A donor in a parabolic wire

The confinement has ω_x = 2 and ω_y = 2. In effective atomic units and without spin, H = ½p² + 2x² + 2y² − 1/r. Enclose E, the lowest level with L_z = m = 1 and even parity under z → −z, in the 3D continuum.

Bounds, including intermediate ones, are rounded outwards (lower ones down, upper ones up). Gaps and percentages come from the printed numbers.

Expanded, H = H₀ − 1/r with H₀ = ½p² + 2ρ², where ρ² = x² + y². Its transverse frequency is 2. Its spectrum in the sector starts at E₀ = 2·2 = 4.

Dropping the harmonic terms leaves the Coulomb level n = 2, so E ≥ −1/8. The tangent 2ρ² ≥ 1.9364 − 0.46875/ρ² turns |m| = 1 into 0.25 and n into 1.25, so E ≥ 1.6164. Giving 0.115p² to the attraction puts its level n = 2 at −0.125/0.23. Then H₀ − 0.115p² starts at 4·√0.77 ≥ 3.5099. Together, E ≥ 2.9664. From above, the trial function r e^(−λr) with nℓ = 2p has ⟨H⟩ = 0.5λ² − 0.5λ + 12/λ², and λ = 2.3 gives E ≤ 3.7635.

To prove E ≥ ε, show that H − ε has no negative eigenvalue. For a share t of the kinetic energy, write H − ε = [t(p² + λ²)/2 − 1/r] + W. The bracket is diagonal in the Sturmians, which are Coulomb functions with the common exponent λ and ⟨1/r⟩ = 1. Its entries are tλn − 1, with n = radial nodes + ℓ + 1, so only the first few are negative. If W ≥ 0, then W ≥ WP(PWP)⁻¹PW for any projector P (Aronszajn), and with P on a few Sturmians that leaves a finite matrix. For one function φ, with w = ⟨s, Wφ⟩ on each Sturmian s, the determinant changes sign, so that one negative eigenvalue is lifted, if ⟨φ, Wφ⟩ + Σw²/(tλn − 1) < 0. Sturmians left out of a table have w = 0.

Take t = 0.18, λ = 2.5 and ε = 3.05. Then H₀ − 0.09p² starts at 4·√0.82 ≥ 3.6221. That is at least ε + tλ²/2 = 3.6125, so W ≥ 0. For the single Sturmian φ with nℓ = 2p,
  Wφ = [4.1/r − 6.175 + 2ρ²]φ.
The table has each operator's element between s and φ at λ = 1. By scaling, w is their sum with the weights −6.175/2.5 = −2.47 and 2/2.5³ = 0.128, plus 4.1 for s = φ.
s (nℓ) | overlap | ρ² | w | tλn − 1 | w²/(tλn − 1)
2p | 2 | 12 | 0.6960 | −0.1 | −4.844
3p | −1 | −18 | 0.1660 | 0.35 | 0.07873
4p | 0 | 18√10/5 | 1.457 | 0.8 | 2.654
4f | 0 | −8√15/5 | −0.7932 | 0.8 | 0.7865
5p | 0 | −6√5/5 | −0.3435 | 1.25 | 0.09439
5f | 0 | 2√30/5 | 0.2804 | 1.25 | 0.06290
The last column and ⟨φ, Wφ⟩ = 0.6960 add up to −0.47 < 0. That lifts the bracket's only negative entry, so E ≥ 3.05.

A mixture φ = Σ c·s does better, at t = 0.13, λ = 3 and ε = 3.11. Then H₀ − 0.065p² starts at 4·√0.87 ≥ 3.7309. That covers ε + tλ²/2 = 3.695. With ⟨X⟩ for ⟨s, Xφ⟩ at λ = 3,
  w = ⟨s, Wφ⟩ = 2.61·n·c − 7.61⟨1⟩ + 2⟨ρ²⟩.
s (nℓ) | c | ⟨1⟩ | ⟨ρ²⟩ | w | tλn − 1 | w²/(tλn − 1)
2p | 10 | 7.66667 | 5.79330 | 5.4432 | −0.22 | −134.67
3p | −3 | −5.80629 | −9.31804 | 2.0598 | 0.17 | 24.958
4p | −1 | 0.24781 | 5.3707 | −1.5844 | 0.56 | 4.4827
4f | 1 | 1.33333 | −1.51287 | −2.7324 | 0.56 | 13.332
5p | 0 | 0.70711 | 0.65573 | −4.0696 | 0.95 | 17.433
5f | 0 | −0.47140 | −0.78145 | 2.0245 | 0.95 | 4.3143
6p | 0 | 0 | −1.8996 | −3.7992 | 1.34 | 10.772
6f | 0 | 0 | 1.4612 | 2.9224 | 1.34 | 6.3734
6h | 0 | 0 | −1.1878 | −2.3756 | 1.34 | 4.2115
7p | 0 | 0 | 0.55654 | 1.1131 | 1.73 | 0.71618
7f | 0 | 0 | −0.46043 | −0.92086 | 1.73 | 0.49016
7h | 0 | 0 | 0.34290 | 0.68580 | 1.73 | 0.272
Here Σ cw = 47.10 and the last column sums to −47.31. Their total is negative, so E ≥ 3.11.

Now P takes all Sturmians with n ≤ N. The upper bound is Rayleigh–Ritz's in the same shells, with its own λ, and both are checked in interval arithmetic.
N | functions | λ | t | lower | upper | gap/binding | seconds, given λ
2 | 1 | 2.7 | 0.161 | 3.06 | 3.77 | 0.90 | 0.009
3 | 2 | 3.5 | 0.11 | 3.09 | 3.52 | 0.55 | 0.008
4 | 4 | 2.9 | 0.136 | 3.138 | 3.308 | 0.22 | 0.01
6 | 9 | 2.9 | 0.13 | 3.173 | 3.235 | 0.079 | 0.008
8 | 16 | 4 | 0.079 | 3.199 | 3.2200 | 0.027 | 0.009
11 | 30 | 4 | 0.078 | 3.2097 | 3.2138 | 0.0052 | 0.01
15 | 56 | 4 | 0.078 | 3.21186 | 3.21235 | 6.2e-4 | 0.01
21 | 110 | 4 | 0.078 | 3.212158 | 3.2121814 | 3.0e-5 | 0.02
29 | 210 | 5 | 0.054 | 3.21217418 | 3.21217484 | 8.4e-7 | 0.06
The binding energy obeys 0.78782516 ≤ E₀ − E ≤ 0.78782582, and relative gaps use its lower end. The earlier lower bounds fall short of the best upper one by 424% (free atom), 203% (tangent), 31% (shared kinetic energy), 21% (one-function projection) and 13% (mixture).

Keeping only the lowest angular momenta, at N = 21 and the same λ, with t searched afresh:
max ℓ | its weight in ψ at N = 29 (uncertified) | lower | upper
1 | 0.8578 | 3.126 | 3.43
3 | 0.1153 | 3.182 | 3.264
5 | 0.0211 | 3.201 | 3.228
7 | 0.0044 | 3.2083 | 3.2169
9 | 0.0010 | 3.2105 | 3.2137

The best Ritz function's moments (uncertified), with the first trial's in brackets, are ⟨1/r⟩ ≈ 0.957 (1.15), ⟨ρ²⟩ ≈ 0.923 (1.13) and ⟨z²⟩ ≈ 0.914 (0.284).

Varying a factor on the confining frequencies:
factor | E₀ | binding at least | at most
0.3 | 1.2 | 0.49039 | 0.49040
0.7 | 2.8 | 0.68468 | 0.68469
1 | 4 | 0.78782 | 0.78783
1.4 | 5.6 | 0.89874 | 0.89884

The sector's lowest level of H + gρ² is concave in g, and its slope is the mean ⟨ρ²⟩. So the chords between lower bounds at ±g and E ≤ 3.21217484 enclose that mean.
g | lower at g | lower at −g | mean ≥ | ≤
0.6 | 3.73127712 | 2.61214772 | 0.86 | 1.01
0.06 | 3.26714648 | 3.15641450 | 0.916 | 0.930
0.006 | 3.21770628 | 3.20663421 | 0.9219 | 0.9235